²⁸Si in Elliott's model with Majorana exchange and spin–orbit coupling: Casimir bounds

²⁸Si is modelled as six protons and six neutrons in the sd shell, a finite basis of six oscillator orbitals, outside ¹⁶O. In MeV,
H = −0.02 Q·Q − 0.2 M − 2 Σl·s,
where Q = Σ √(16π/5) r²Y₂ is Elliott's quadrupole operator within the shell (oscillator length 1), M sums the exchange of positions over all pairs, and Σl·s is the spin–orbit coupling. Bound the ground-state energy E.

Bounds are rounded outwards (lower ones down, upper ones up). Gaps come from the printed numbers.

E is at least the sum of the terms' separate minima, which group theory bounds. Q·Q = 4C − 3L(L + 1) ≤ 4C, with the SU(3) Casimir C = λ² + μ² + λμ + 3λ + 3μ. The orbital symmetry is a Young diagram of 12 boxes, with at most four columns (for the four spin–isospin states). Its greatest C comes from giving its rows to orbitals (n_z, n_x, n_y) in an extreme order, with λ = Σ(n_z − n_x) and μ = Σ(n_x − n_y). For [4 4 4],
4·(2,0,0) + 4·(1,1,0) + 4·(1,0,1) = (16, 4, 4), so (λ, μ) = (12, 0) and C = 180.
Another order gives 4·(2,0,0) + 4·(1,1,0) + 4·(0,2,0) = (12, 12, 0), so (λ, μ) = (0, 12) and C = 180.
M is fixed by the diagram, as pairs in a row minus pairs in a column: 18 − 12 = 6.
The best eight of the 18 diagrams are:
diagram | quanta | (λ, μ) | C | M | −0.08 C − 0.2 M
[4 4 4] | (16, 4, 4) | (12, 0) | 180 | 6 | −15.6
[4 4 3 1] | 4·(2,0,0) + 4·(1,1,0) + 3·(1,0,1) + (0,2,0) = (15, 6, 3) | (9, 3) | 153 | 2 | −12.64
[4 4 2 2] | 4·(2,0,0) + 4·(1,1,0) + 2·(1,0,1) + 2·(0,2,0) = (14, 8, 2) | (6, 6) | 144 | 0 | −11.52
[4 4 2 1 1] | 4·(2,0,0) + 4·(1,1,0) + 2·(1,0,1) + (0,2,0) + (0,1,1) = (14, 7, 3) | (7, 4) | 126 | −2 | −9.68
[4 3 3 2] | 4·(2,0,0) + 3·(1,1,0) + 3·(1,0,1) + 2·(0,2,0) = (14, 7, 3) | (7, 4) | 126 | −2 | −9.68
[4 3 3 1 1] | 4·(2,0,0) + 3·(1,1,0) + 3·(1,0,1) + (0,2,0) + (0,1,1) = (14, 6, 4) | (8, 2) | 114 | −4 | −8.32
[4 3 2 2 1] | 4·(2,0,0) + 3·(1,1,0) + 2·(1,0,1) + 2·(0,2,0) + (0,1,1) = (13, 8, 3) | (5, 5) | 105 | −6 | −7.2
[4 4 1 1 1 1] | 4·(2,0,0) + 4·(1,1,0) + (1,0,1) + (0,2,0) + (0,1,1) + (0,0,2) = (13, 7, 4) | (6, 3) | 90 | −6 | −6

Next, l·s is 1 in d5/2, 0 in s1/2 and −3/2 in d3/2. Filling in that order with protons and with neutrons, Σl·s ≤ 2·[6·1] = 12. Together, E ≥ −15.6 − 2·12 = −39.6 MeV.

The density-matrix conditions DQG (⟨O†O⟩ ≥ 0 for O quadratic in the nucleon operators) and T1, T2 (⟨O†O + OO†⟩ ≥ 0 for cubic O) treat the terms together. The caps Q·Q ≤ 720, M ≤ 6 and Σl·s ≤ 12 can be added to them. Gaps to the best upper bound are shares of the quadrupole energy's cap, 14.4 MeV, and the relaxations' means are uncertified.
method | bound | gap | ⟨Q·Q⟩ | ⟨M⟩ | ⟨Σl·s⟩ | time
separate minima | ≥ −39.60 | 88% | – | – | – | –
DQG | ≥ −27.65 | 5.1% | 432.76 | −0.18 | 9.51 | 70 ms
DQG, caps | ≥ −27.65 | 5.1% | 432.76 | −0.18 | 9.51 | 70 ms
DQG, T1, T2 | ≥ −27.07 | 1.0% | 295.98 | −1.62 | 10.73 | 0.8 s
DQG, T1, T2, caps | ≥ −27.07 | 1.0% | 295.98 | −1.62 | 10.73 | 0.8 s
Hartree–Fock | ≤ −25.87 | – | 129.60 | −3.60 | 12.00 | 80 ms
diagonalization | ≤ −26.92 | – | 268.65 | −2.18 | 11.00 | 9 s

With T1 and T2, the caps add nothing to these digits. In the best trial state, the terms fall short of their caps by 0.02·(720 − 268.65) ≈ 9.03 MeV (Q·Q), 0.2·(6 − (−2.18)) ≈ 1.64 MeV (M) and 2·(12 − 11.00) ≈ 2.00 MeV (Σl·s). In all, −27.07 ≤ E ≤ −26.92 MeV, with the lower bound from the row for DQG, T1 and T2, whose own certificate isn't printed.